Two electrons in a double well, in one dimension

Two electrons (ħ = m = 1) move in the continuum on the whole line, in the potential v(x) = −3.5 exp(−(x + 1.5)²) − 3.5 exp(−(x − 1.5)²). They have the softened Coulomb repulsion w(r) = 1/√(r² + 0.25). E is the lowest singlet, and E′ the lowest triplet.

Bounds, including those on v and orbital energies, are rounded outwards (lower ones down, upper ones up). Tabulated gaps come from the printed numbers.

Cutting the line at ±5 with Neumann conditions can only lower E, and v ≥ −0.001 outside. With one or two electrons out there, their repulsion dropped and the rest bounded as below, the energy is at least −2.412 − 0.001 = −2.413 or −2 × 0.001 = −0.002. So a lower bound for |x| < 5 holds on the whole line, up to −2.413.

Inside the cuts, orbitals 1 to 4 have energies of at least −2.412, −2.340, −0.773, −0.365. Dropping w gives E ≥ −2 × 2.412 = −4.824.

A preliminary trial state gives E ≤ −4.4. Bazley's inequality w ≥ P[P(w + c)⁻¹P]⁻¹P − c holds for any projection P and shift c > 0. If P keeps the orbital products with energy under the cutoff −4.4 + c, all others stay at or above −4.4, and a finite matrix gives the bound. For the orbitals (1,1) alone, ⟨w⟩ ≈ 0.871 would become 1/0.44715 − 1.5 ≈ 0.736 at c = 1.5. The cutoff −2.9 keeps five singlets and gives −4.406. The best trial state's main configurations in the first eight orbitals have these uncertified weights.
orbitals | energy | in that matrix's lowest state | in the best trial state
(1,1) | −2 × 2.412 = −4.824 | 0.5699 | 0.5682
(2,2) | −2 × 2.340 = −4.680 | 0.4269 | 0.4282
(1,3) | −2.412 − 0.773 = −3.185 | 0.0032 | 0.0033
(2,4) | −2.340 − 0.365 = −2.705 | left out | 0.0002
all others | – | under 0.0005 | 0.0001

Rayleigh–Ritz with walls at ±5 gives upper bounds, and gaps are relative to w's effect, 0.419.
c | cutoff | Neumann states | lower | upper | gap | time
1.5 | −2.9 | 5 | −4.4054 | −4.4039 | 0.36% | 20 ms
3 | −1.4 | 14 | −4.40508 | −4.40495 | 0.031% | 20 ms
10 | 5.6 | 75 | −4.405044 | −4.405004 | 0.0095% | 30 ms
30 | 25.6 | 244 | −4.405044 | −4.405006 | 0.0091% | 70 ms
So −4.405044 ≤ E ≤ −4.405006. Even without w, the enclosures of the orbital energies would leave a gap of 2.0×10⁻⁵. Removing one electron leaves one electron in [−2.41141, −2.41139], costing 1.993596 to 1.993654.

The same method encloses the other state.
state | bound without w (inside the cuts) | main orbitals and weight | lower | upper | minus E
lowest triplet | −4.752 | (1,2), over 99% | −4.401017 | −4.400979 | [0.003989, 0.004065]

Other repulsions give:
w | E | E′ − E
0.1/√(r² + 0.25) | [−4.75236, −4.75232] | [0.03721, 0.03728]
0.25/√(r² + 0.25) | [−4.68087, −4.68084] | [0.01874, 0.01880]
0.5/√(r² + 0.25) | [−4.58380, −4.58376] | [0.00939, 0.00947]
1.5/√(r² + 0.25) | [−4.23237, −4.23231] | [0.00210, 0.00221]